Slowest relaxation of exchange of single quanta between equally spaced levels

N particles react by
A + C ⇌ 2B, k = 1 forward, 2 back
A + D ⇌ B + C, k = 2 forward, 1 back
A + E ⇌ B + D, k = 1 forward, 1 back
A + F ⇌ B + E, k = 1 forward, 2 back
B + D ⇌ 2C, k = 4 forward, 1 back
B + E ⇌ C + D, k = 2 forward, 1 back
B + F ⇌ C + E, k = 1 forward, 1 back
C + E ⇌ 2D, k = 1 forward, 2 back
C + F ⇌ D + E, k = 1 forward, 4 back
D + F ⇌ 2E, k = 1 forward, 2 back
at rates k·nn′/N, or k·n(n − 1)/N for like reactants. Bound the master equation's least nonzero decay rate Δ, over all compositions, as N → ∞.

All bounds are rounded outwards (lower ones down, upper ones up). The percentage width comes from the printed bounds.

Write dp/dt = −Hp/N. Detailed balance holds at A:B:C:D:E:F = 1:1:2:1:1:2, so H is similar to a sum of positive terms hᵢⱼ, one for each pair of particles. It conserves n(B) + 2n(C) + 3n(D) + 4n(E) + 5n(F). Two particles: H = [[1,−4], [−1,4]] on AC,BB; H = [[2,−1], [−2,1]] on AD,BC; H = [[1,−1,0], [−1,5,−2], [0,−4,2]] on AE,BD,CC; H = [[1,−2,0], [−1,4,−1], [0,−2,1]] on AF,BE,CD; H = [[1,−1,0], [−1,2,−4], [0,−1,4]] on BF,CE,DD; H = [[1,−4], [−1,4]] on CF,DE; H = [[1,−4], [−1,4]] on DF,EE; and H = 0 on any other pair. So a pair term has norm at most 6.829.

Upper bounds. The fractions obey a′ = −ac − 2ad − ae − af + 2b² + bc + bd + 2be, b′ = 2ac + 2ad + ae + af − 4b² − bc − 5bd − 4be − bf + c² + cd + ce, c′ = −ac + 2ad + 2b² − bc + 8bd + 2be + bf − 2c² − cd − 2ce − cf + 2d² + 4de, d′ = −2ad + ae + bc − 5bd + 2be + c² − cd + 2ce + cf − 4d² − 4de − df + 2e², e′ = −ae + af + bd − 4be + bf + cd − 2ce + cf + 2d² − 4de + 2df − 4e², f′ = −af + 2be − bf + ce − cf + 4de − df + 2e². Near an equilibrium, linear observables are eigenfunctions up to an error of order 1/√N, so each nonzero eigenvalue x of the linearized dynamics is at least Δ. Among the species present, its matrix is minus the Jacobian. For absent species it is instead minus the rate matrix of one such particle in that background, which counts as lost when a reaction leaves two of them. A search for equilibria with low x gave these examples. By composition A:B:C:D:E:F,
1:0:0:0:0:0 has [[0,0,0,0,0,0], [0,0,0,0,0,0], [0,0,1,0,0,0], [0,0,0,2,0,0], [0,0,0,0,1,0], [0,0,0,0,0,1]], x²(x − 1)³(x − 2) = 0, so Δ ≤ 1.
0:0:0:0:0:1 has [[1,0,0,0,0,0], [0,1,0,0,0,0], [0,0,1,0,0,0], [0,0,0,1,0,0], [0,0,0,0,0,0], [0,0,0,0,0,0]], x²(x − 1)⁴ = 0, so Δ ≤ 1.
512:128:64:8:2:1 has [[83,−588,384,896,256,512], [−147,1137,−1034,−448,−64,−384], [48,−517,909,−2024,−160,−64], [14,−28,−253,1801,−872,−56], [1,−1,−5,−218,1200,−720], [1,−3,−1,−7,−360,712]]/715, so Δ ≤ 0.5739.
1:1:2:1:1:2 has [[7,−9,0,1,−1,1], [−9,21,−7,1,1,0], [0,−14,15,−16,−2,1], [1,1,−8,23,−7,−1], [−1,1,−1,−7,21,−6], [2,0,1,−2,−12,5]]/8, x²(32x⁴ − 368x³ + 1469x² − 2324x + 1128) = 0, so Δ ≤ 0.8587.
1:2:8:8:16:64 has [[104,−56,−1,0,−3,1], [−112,192,−40,0,−1,1], [−8,−160,139,−106,−20,6], [0,0,−106,212,−53,0], [−48,−8,−40,−106,185,−27], [64,32,48,0,−108,19]]/99, so Δ ≤ 0.8038.

Lower bounds. H² sums products of pair terms that coincide (≥ 0), share one particle (T) or are disjoint (R ≥ 0). If T + tR ≥ κH for n particles and some fixed t, averaging over the n-subsets of N particles gives T + tR(n − 3)/(N − 3) ≥ κH(N − 2)/(n − 2). For large N the left side is at most H², so Δ ≥ κ/(n − 2). For n = 3, κ is the least generalized eigenvalue away from the zero mode. On the worst classes of connected states on which H acts, leaving out repeated spectra:
AAF,ABE,ACD,BBD,BCC: H = [[2,−2,0,0,0], [−2,5,−1,−2,0], [0,−2,4,−4,−2], [0,−1,−1,14,−2], [0,0,−2,−8,4]], T = [[2,−4,0,4,0], [−4,11,−2,−22,4], [0,−4,12,−32,−2], [2,−11,−8,130,−20], [0,8,−2,−80,18]], 7κ⁴ − 97κ³ + 331κ² − 340κ + 43 = 0, κ = 0.1465
ABF,ACE,ADD,BBE,BCD,CCC: H = [[2,−1,0,−4,0,0], [−1,4,−4,−4,−1,0], [0,−1,8,0,−1,0], [−1,−1,0,12,−1,0], [0,−1,−4,−4,7,−6], [0,0,0,0,−4,6]], T = [[4,1,0,−32,3,0], [1,10,−20,−36,3,0], [0,−5,40,8,−11,6], [−8,−9,8,96,−13,6], [3,3,−44,−52,42,−36], [0,0,16,16,−24,24]], 21κ⁵ − 404κ⁴ + 2605κ³ − 6566κ² + 5608κ − 936 = 0, κ = 0.2178
AEF,BDF,BEE,CCF,CDE,DDD: H = [[2,−1,−4,0,0,0], [−1,7,−4,−2,−1,0], [−1,−1,12,0,−1,0], [0,−4,0,4,−4,0], [0,−1,−4,−2,7,−12], [0,0,0,0,−1,12]], T = [[4,1,−32,0,3,0], [1,22,−48,−6,1,0], [−8,−12,96,4,−13,12], [0,−12,32,10,−20,48], [3,1,−52,−10,42,−156], [0,0,4,2,−13,96]], 36κ⁵ − 800κ⁴ + 6026κ³ − 18020κ² + 20748κ − 5805 = 0, κ = 0.4026
AFF,BEF,CDF,CEE,DDE: H = [[2,−2,0,0,0], [−2,5,−1,−2,0], [0,−2,3,−4,−8], [0,−1,−1,8,−4], [0,0,−1,−2,12]], T = [[2,−4,0,4,0], [−4,11,−1,−16,12], [0,−2,10,−4,−64], [2,−8,−1,40,−48], [0,3,−8,−24,100]], 15κ⁴ − 219κ³ + 896κ² − 1126κ + 322 = 0, κ = 0.4026
CFF,DEF,EEE: H = [[2,−4,0], [−2,5,−12], [0,−1,12]], T = [[2,−8,48], [−4,20,−144], [2,−12,96]], κ² − 9κ + 4 = 0, κ = (9 − √65)/2
So Δ ≥ 0.146.
For n = 4, t = 1, κ is the least generalized eigenvalue away from the zero mode. On the worst classes of connected states on which H acts, leaving out repeated spectra:
AAAF,AABE,AACD,ABBD,ABCC,BBBC: H = [[3,−2,0,0,0,0], [−3,6,−1,−2,0,0], [0,−2,7,−4,−2,0], [0,−2,−2,16,−2,−3], [0,0,−4,−8,6,−12], [0,0,0,−2,−2,15]], T + R = [[6,−8,0,4,0,0], [−12,24,−4,−28,4,6], [0,−8,42,−52,−12,36], [6,−28,−26,196,−20,−60], [0,16,−24,−80,56,−168], [0,4,12,−40,−28,186]], 103κ⁵ − 3478κ⁴ + 40760κ³ − 196008κ² + 361360κ − 156352 = 0, κ = 0.6105
the 8 states connected to AABF: κ = 0.7059
the 9 states connected to AACF: κ = 0.7632
the 12 states connected to AAFF: κ = 0.9989
the 8 states connected to AEFF: κ = 1.002
AFFF,BEFF,CDFF,CEEF,DDEF,DEEE: H = [[3,−2,0,0,0,0], [−3,6,−1,−2,0,0], [0,−2,5,−4,−8,0], [0,−2,−2,9,−4,−12], [0,0,−2,−2,14,−12], [0,0,0,−1,−2,24]], T + R = [[6,−8,0,4,0,0], [−12,24,−2,−20,12,24], [0,−4,28,−16,−96,144], [6,−20,−8,70,−28,−288], [0,6,−24,−14,174,−372], [0,2,6,−24,−62,492]], 85κ⁵ − 3459κ⁴ + 44952κ³ − 232820κ² + 468152κ − 261840 = 0, κ = 0.8902
CFFF,DEFF,EEEF: H = [[3,−4,0], [−3,6,−12], [0,−2,12]], T + R = [[6,−16,48], [−12,42,−156], [6,−26,108]], (κ − 1)(κ − 10) = 0, κ = 1
So Δ ≥ 0.305.

Lower bounds on Δ as n grows. Knabe's version uses only the n-particle gap ε and the pair term's norm, and the other columns are κ/(n − 2):
n | largest matrix | gap ε of H ≥ | Knabe (ε − 6.829)/(n − 2) | t = 0 | t = 1 | t = 100 | seconds
3 | 6 | 1.313 | none | 0.146 | 0.146 | 0.146 | 0.1
4 | 12 | 1.82 | none | 0.304 | 0.305 | 0.307 | 0.1
5 | 20 | 2.406 | none | 0.380 | 0.380 | 0.380 | 0.2
7 | 49 | 3.601 | none | 0.441 | 0.446 | 0.453 | 0.4
10 | 141 | 5.303 | none | 0.482 | 0.489 | 0.497 | 1

So 0.497 ≤ Δ ≤ 0.5739, a width of 13% of the upper bound. A worst state (uncertified) at n = 10, t = 100 has mean composition 63:18:10:1:2:6%, against 72:18:9:1:<1:<1% for the best equilibrium above.